A ground-state mean from energy bounds: the XY model in a field on a triangle

Each site has a spin ½ with Pauli matrices X, Y, Z, and a string is a product of these. Enclose ⟨O⟩ in any ground state, for
  (a) H = −X₁X₂ − X₁X₃ − X₂X₃ + Y₁Y₂ + Y₁Y₃ + Y₂Y₃ − Z₁ − Z₂ − Z₃
    O = −Y₁Y₃
  (b) H = −X₁X₂ − X₁X₃ − X₂X₃ − Y₁Y₂ − Y₁Y₃ − Y₂Y₃ − Z₁ − Z₂ − Z₃
    O = X₂X₃
  (c) H = X₁X₂ + X₁X₃ + X₂X₃ − 2Y₁Y₂ − 2Y₁Y₃ − 2Y₂Y₃ − 2Z₁ − 2Z₂ − 2Z₃
    O = −X₁X₂ − X₁X₃ − X₂X₃

Bounds are rounded outwards (lower ones down, upper ones up). Percentages come from the rounded numbers as printed.

(a) For an upper bound, take the state (unnormalized, with Z = 1 on ↑):
  3|↑↑↑⟩ + |↑↓↓⟩ + |↓↑↓⟩ + |↓↓↑⟩ on sites 1, 2 and 3, with ⟨Z₁⟩ = ⟨Z₂⟩ = ⟨Z₃⟩ = ⟨X₁X₂⟩ = ⟨X₁X₃⟩ = ⟨X₂X₃⟩ = 2/3, ⟨Y₁Y₂⟩ = ⟨Y₁Y₃⟩ = ⟨Y₂Y₃⟩ = −1/3
This gives ⟨H⟩ = −2/3 − 2/3 − 2/3 − 1/3 − 1/3 − 1/3 − 2/3 − 2/3 − 2/3 = −5.

If K = H + λO has ⟨K⟩ ≥ L in every state, then in a ground state λ⟨O⟩ is at least L minus the trial energy.

For λ = 1, K = −X₁X₂ − X₁X₃ − X₂X₃ + Y₁Y₂ + Y₂Y₃ − Z₁ − Z₂ − Z₃. On any set of mutually anticommuting strings P, Σ⟨P⟩² ≤ 1, because the operator Σ⟨P⟩P has the mean Σ⟨P⟩² and squares to that same number. These inequalities can be added with weights. The weighted sets
  1 × {X₁X₂, Z₁}
  1 × {X₁X₃, Y₁Y₂, Z₁}
  2 × {X₂X₃, Y₁Y₂, Z₂}
  1 × {X₁X₂, Y₂Y₃, Z₂}
  2 × {X₁X₃, Y₂Y₃, Z₃}
add up to 2⟨X₁X₂⟩² + 3⟨X₁X₃⟩² + 2⟨X₂X₃⟩² + 3⟨Y₁Y₂⟩² + 3⟨Y₂Y₃⟩² + 2⟨Z₁⟩² + 3⟨Z₂⟩² + 2⟨Z₃⟩² ≤ 7. By Cauchy–Schwarz, with each squared coupling divided by its coefficient in that sum,
  ⟨K⟩² ≤ 7·(1/2 + 1/3 + 1/2 + 1/3 + 1/3 + 1/2 + 1/3 + 1/2) = 70/3,
so ⟨O⟩ ≥ (−√(70/3) + 5) ≥ 0.169.

For λ = −2, K = −X₁X₂ − X₁X₃ − X₂X₃ + Y₁Y₂ + 3Y₁Y₃ + Y₂Y₃ − Z₁ − Z₂ − Z₃. The weighted sets
  3 × {X₁X₃, Y₁Y₂, Z₁}
  2 × {X₁X₂, Y₁Y₃, Z₁}
  5 × {X₂X₃, Y₁Y₃, Z₃}
  3 × {X₁X₂, Y₂Y₃, Z₂}
add up to 5⟨X₁X₂⟩² + 3⟨X₁X₃⟩² + 5⟨X₂X₃⟩² + 3⟨Y₁Y₂⟩² + 7⟨Y₁Y₃⟩² + 3⟨Y₂Y₃⟩² + 5⟨Z₁⟩² + 3⟨Z₂⟩² + 5⟨Z₃⟩² ≤ 13. By Cauchy–Schwarz,
  ⟨K⟩² ≤ 13·(1/5 + 1/3 + 1/5 + 1/3 + 9/7 + 1/3 + 1/5 + 1/3 + 1/5) = 4667/105,
so ⟨O⟩ ≤ (√(4667/105) − 5)/2 ≤ 0.834.

Hence 0.169 ≤ ⟨O⟩ ≤ 0.834, which is 33% of [−1, 1]. Numerically (uncertified) ⟨O⟩ ≈ 0.333.

(b) For an upper bound, take the state:
  |↑↑↓⟩ + |↑↓↑⟩ + |↓↑↑⟩ on sites 1, 2 and 3, with ⟨Z₁⟩ = ⟨Z₂⟩ = ⟨Z₃⟩ = 1/3, ⟨X₁X₂⟩ = ⟨X₁X₃⟩ = ⟨Y₁Y₂⟩ = ⟨Y₁Y₃⟩ = ⟨X₂X₃⟩ = ⟨Y₂Y₃⟩ = 2/3
This gives ⟨H⟩ = −2/3 − 2/3 − 2/3 − 2/3 − 2/3 − 2/3 − 1/3 − 1/3 − 1/3 = −5.

For λ = 1, K = −X₁X₂ − X₁X₃ − Y₁Y₂ − Y₁Y₃ − Y₂Y₃ − Z₁ − Z₂ − Z₃. The weighted sets
  1 × {Y₁Y₂, Z₂}
  1 × {X₁X₃, Y₁Y₂, Z₁}
  2 × {X₁X₂, Y₁Y₃, Z₁}
  1 × {X₁X₂, Y₂Y₃, Z₂}
  2 × {X₁X₃, Y₂Y₃, Z₃}
add up to 3⟨X₁X₂⟩² + 3⟨X₁X₃⟩² + 2⟨Y₁Y₂⟩² + 2⟨Y₁Y₃⟩² + 3⟨Y₂Y₃⟩² + 3⟨Z₁⟩² + 2⟨Z₂⟩² + 2⟨Z₃⟩² ≤ 7. By Cauchy–Schwarz,
  ⟨K⟩² ≤ 7·(1/3 + 1/3 + 1/2 + 1/2 + 1/3 + 1/3 + 1/2 + 1/2) = 70/3,
so ⟨O⟩ ≥ (−√(70/3) + 5) ≥ 0.169.

For λ = −2, K = −X₁X₂ − X₁X₃ − 3X₂X₃ − Y₁Y₂ − Y₁Y₃ − Y₂Y₃ − Z₁ − Z₂ − Z₃. The weighted sets
  3 × {X₁X₃, Y₁Y₂, Z₁}
  2 × {X₂X₃, Y₁Y₂, Z₂}
  5 × {X₂X₃, Y₁Y₃, Z₃}
  3 × {X₁X₂, Y₂Y₃, Z₂}
add up to 3⟨X₁X₂⟩² + 3⟨X₁X₃⟩² + 7⟨X₂X₃⟩² + 5⟨Y₁Y₂⟩² + 5⟨Y₁Y₃⟩² + 3⟨Y₂Y₃⟩² + 3⟨Z₁⟩² + 5⟨Z₂⟩² + 5⟨Z₃⟩² ≤ 13. By Cauchy–Schwarz,
  ⟨K⟩² ≤ 13·(1/3 + 1/3 + 9/7 + 1/5 + 1/5 + 1/3 + 1/3 + 1/5 + 1/5) = 4667/105,
so ⟨O⟩ ≤ (√(4667/105) − 5)/2 ≤ 0.834.

Hence 0.169 ≤ ⟨O⟩ ≤ 0.834, which is 33% of [−1, 1]. Numerically ⟨O⟩ ≈ 0.667.

(c) For an upper bound, take the state:
  3|↑↑↑⟩ − |↑↓↓⟩ − |↓↑↓⟩ − |↓↓↑⟩ on sites 1, 2 and 3, with ⟨Z₁⟩ = ⟨Z₂⟩ = ⟨Z₃⟩ = ⟨Y₁Y₂⟩ = ⟨Y₁Y₃⟩ = ⟨Y₂Y₃⟩ = 2/3, ⟨X₁X₂⟩ = ⟨X₁X₃⟩ = ⟨X₂X₃⟩ = −1/3
This gives ⟨H⟩ = −1/3 − 1/3 − 1/3 − 2·(2/3) − 2·(2/3) − 2·(2/3) − 2·(2/3) − 2·(2/3) − 2·(2/3) = −9.

For λ = 1/2, K = (1/2)X₁X₂ + (1/2)X₁X₃ + (1/2)X₂X₃ − 2Y₁Y₂ − 2Y₁Y₃ − 2Y₂Y₃ − 2Z₁ − 2Z₂ − 2Z₃. The weighted sets
  1 × {X₁X₃, Y₁Y₂, Z₁}
  1 × {X₂X₃, Y₁Y₃, Z₃}
  1 × {X₁X₂, Y₂Y₃, Z₂}
add up to ⟨X₁X₂⟩² + ⟨X₁X₃⟩² + ⟨X₂X₃⟩² + ⟨Y₁Y₂⟩² + ⟨Y₁Y₃⟩² + ⟨Y₂Y₃⟩² + ⟨Z₁⟩² + ⟨Z₂⟩² + ⟨Z₃⟩² ≤ 3. By Cauchy–Schwarz,
  ⟨K⟩² ≤ 3·((1/4)/1 + (1/4)/1 + (1/4)/1 + 4 + 4 + 4 + 4 + 4 + 4) = 297/4,
so ⟨O⟩ ≥ (−√(297/4) + 9)/(1/2) ≥ 0.766.

For λ = −1/2, K = (3/2)X₁X₂ + (3/2)X₁X₃ + (3/2)X₂X₃ − 2Y₁Y₂ − 2Y₁Y₃ − 2Y₂Y₃ − 2Z₁ − 2Z₂ − 2Z₃. The weighted sets
  1 × {X₁X₃, Y₁Y₂, Z₁}
  1 × {X₂X₃, Y₁Y₃, Z₃}
  1 × {X₁X₂, Y₂Y₃, Z₂}
add up to ⟨X₁X₂⟩² + ⟨X₁X₃⟩² + ⟨X₂X₃⟩² + ⟨Y₁Y₂⟩² + ⟨Y₁Y₃⟩² + ⟨Y₂Y₃⟩² + ⟨Z₁⟩² + ⟨Z₂⟩² + ⟨Z₃⟩² ≤ 3. By Cauchy–Schwarz,
  ⟨K⟩² ≤ 3·((9/4)/1 + (9/4)/1 + (9/4)/1 + 4 + 4 + 4 + 4 + 4 + 4) = 369/4,
so ⟨O⟩ ≤ (√(369/4) − 9)/(1/2) ≤ 1.210.

Hence 0.766 ≤ ⟨O⟩ ≤ 1.210, which is 7.4% of [−3, 3]. Numerically ⟨O⟩ ≈ 1.000.